A quantum dot of twelve unit cubes in three layers

Layer 1:
· · · ·
· · · ·
A · · ·
· · · ·

Layer 2:
· · · B
C D E F
G H · ·
I · · ·

Layer 3:
· · · ·
J K · ·
· L · ·
· · · ·

Layers are stacked along z, with x to the right and y up the page. Bound the lowest eigenvalue λ of the continuum −∇² in the union of A to L, with ψ = 0 on its surface. Where is the coarse lower bound's slack?

Bounds are rounded outwards (lower ones down, upper ones up). Gaps come from the printed bounds.

Enlarging the dot lowers λ, so the enclosing 4×4×3 box gives λ ≥ π²(1/16 + 1/16 + 1/9) ≥ 2.330. The ball of the same volume 12, with a radius just under 1.4203, lies lower too (Faber–Krahn), so λ ≥ π²/1.4203² ≥ 4.892. Along a wall-to-wall chord of length ℓ, the kinetic energy is at least π²/ℓ² per unit probability. Summed over the axis-parallel chords through a point, 1/ℓ² is 1/16 + 1/9 + 1/4 = 61/144 in C; 1/16 + 1/4 + 1/4 = 9/16 in D; 1/9 + 1/4 + 1/4 = 11/18 in G; 1/4 + 1/4 + 1/4 = 3/4 in H and K; 1/16 + 1/4 + 1 = 21/16 in F; 1/4 + 1/4 + 1 = 3/2 in J and L; and no less in A, B, E and I. So λ ≥ 61π²/144 ≥ 4.180.

A plane section, which costs at least its own lowest level (certified separately), can replace two of the chords. Each cube then pays for its section and for the chord normal to it.

normal | sections and their lower bounds | a cheapest cube | λ ≥
x | DHKL 4.93; ACGIJ 7.68; BF 12.33; E 19.73 | D: 4.93 + π²/16 | 5.54
y | CDEFJK 4.69; AGHL 8.58; B, I 19.73 | C: 4.69 + π²/9 | 5.78
z | BCDEFGHI 4.48; JKL 9.58; A 19.73 | C: 4.48 + π²/4 | 6.94

The inscribed 2×2×1 box CDGH gives λ ≤ 3π²/2 ≤ 14.81. A better trial state mixes the normalized ground states of four boxes, each extended by zero: u₁ on CDGH (2×2×1, level 14.81), u₂ on CDJK (2×1×2, level 14.81), u₃ on DHKL (1×2×2, level 14.81) and u₄ on AG (1×1×2, level 22.21). Where they overlap, (∫uᵢuⱼ, ∫∇uᵢ·∇uⱼ) is (0.360, 2.67) for u₁u₂, u₁u₃ and u₂u₃; (0.216, 1.61) for u₁u₄. These are rounded to the safe side, and ψ = 10u₁ + 10u₂ + 10u₃ + u₄ has ∫ψ² ≥ 521.32 and ∫|∇ψ|² ≤ 6099.41, so λ ≤ 11.70.

Hersch's method gives each shared face its own number p, and adds p∫ψ² over that face to the energy on one side and −p∫ψ² on the other, which changes nothing in total. Each cube then separates into intervals with these Robin coefficients at their ends (∞ at walls), and λ is at least the lowest cube's level. The table gives each interval's two coefficients and its ground state, with rounded constants and coordinates measured within the cube, and adds up the exact levels, each rounded down.

cube | x ends: ground state | y | z | level ≥
A | (∞, ∞): sin(πx) | (∞, ∞): sin(πy) | (∞, −3.2): sinh(3.19z) | 9.86 + 9.86 − 10.18 = 9.54
B | (∞, ∞): sin(πx) | (−3.2, ∞): sinh(3.19(1−y)) | (∞, ∞): sin(πz) | 9.86 − 10.18 + 9.86 = 9.54
C | (∞, −0.3): sin(1.35x) | (0.3, ∞): sin(1.74(1−y)) | (∞, 1.1): sin(2.06z) | 1.82 + 3.03 + 4.24 = 9.09
D | (0.3, 3.2): sin(1.38(1−x) + 0.41) | (0.4, ∞): sin(1.79(1−y)) | (∞, 0.8): sin(1.96z) | 1.89 + 3.20 + 3.83 = 8.92
E | (−3.2, 2.6): cosh(3.20(1−x) + 1.1) | (∞, ∞): sin(πy) | (∞, ∞): sin(πz) | −10.25 + 9.86 + 9.86 = 9.47
F | (−2.6, ∞): sinh(2.57(1−x)) | (∞, 3.2): sin(2.48y) | (∞, ∞): sin(πz) | −6.61 + 6.15 + 9.86 = 9.40
G | (∞, −0.3): sin(1.35x) | (3.2, −0.3): sin(0.977y + 0.30) | (3.2, ∞): sin(2.48(1−z)) | 1.82 + 0.95 + 6.15 = 8.92
H | (0.3, ∞): sin(1.74(1−x)) | (∞, −0.4): sin(1.26y) | (∞, 1.2): sin(2.09z) | 3.03 + 1.59 + 4.37 = 8.99
I | (∞, ∞): sin(πx) | (∞, −3.2): sinh(3.19y) | (∞, ∞): sin(πz) | 9.86 − 10.18 + 9.86 = 9.54
J | (∞, −1.2): sinh(0.790x) | (∞, ∞): sin(πy) | (−1.1, ∞): sinh(0.553(1−z)) | −0.63 + 9.86 − 0.31 = 8.92
K | (1.2, ∞): sin(2.09(1−x)) | (1, ∞): sin(2.03(1−y)) | (−0.8, ∞): sin(0.759(1−z)) | 4.37 + 4.11 + 0.57 = 9.05
L | (∞, ∞): sin(πx) | (∞, −1): y | (−1.2, ∞): sinh(0.790(1−z)) | 9.86 − 0.63 = 9.23

Hence λ ≥ 8.92, set by D, G and J, which beats the planes' 6.94. Subdividing tightens this. Each row below uses the optimal p on its grid for the lower bound, and Rayleigh–Ritz with piecewise triquadratic functions for the upper one. Graded parts grow as 1:3:5 from both ends.

parts per side | numbers p | functions | lower | upper | gap/upper | time
1 | 14 | 29 | 9.03 | 10.55 | 14% | 8 ms
2 equal | 200 | 459 | 9.42 | 10.28 | 8.4% | 30 ms
4 equal | 1952 | 4823 | 9.76 | 10.18 | 4.1% | 0.3 s
4 graded | 1952 | 4823 | 9.87 | 10.16 | 2.9% | 0.3 s
6 graded | 6984 | 17699 | 9.99 | 10.14 | 1.5% | 2.3 s

With undivided cubes, the best p makes all 12 levels equal, and their Lagrange multipliers act as probabilities. On the best trial state the 12 inequalities have a total slack of 10.14 − 9.03 ≈ 1.1. The shares, uncertified, are:

cube | multiplier | trial probability | slack
D | 25.4% | 31.0% | 16.2%
H | 17.8% | 17.3% | 20.2%
C | 14.4% | 15.6% | 17.9%
K | 13.8% | 15.2% | 13.4%
G | 14.0% | 9.1% | 20.4%
L | 6.4% | 5.6% | 4.4%
J | 5.7% | 5.2% | 4.4%
E | 0.9% | 0.6% | 1.7%
A | 1.3% | 0.3% | 1.1%
the other three together | 0.3% | 0.1% | 0.3%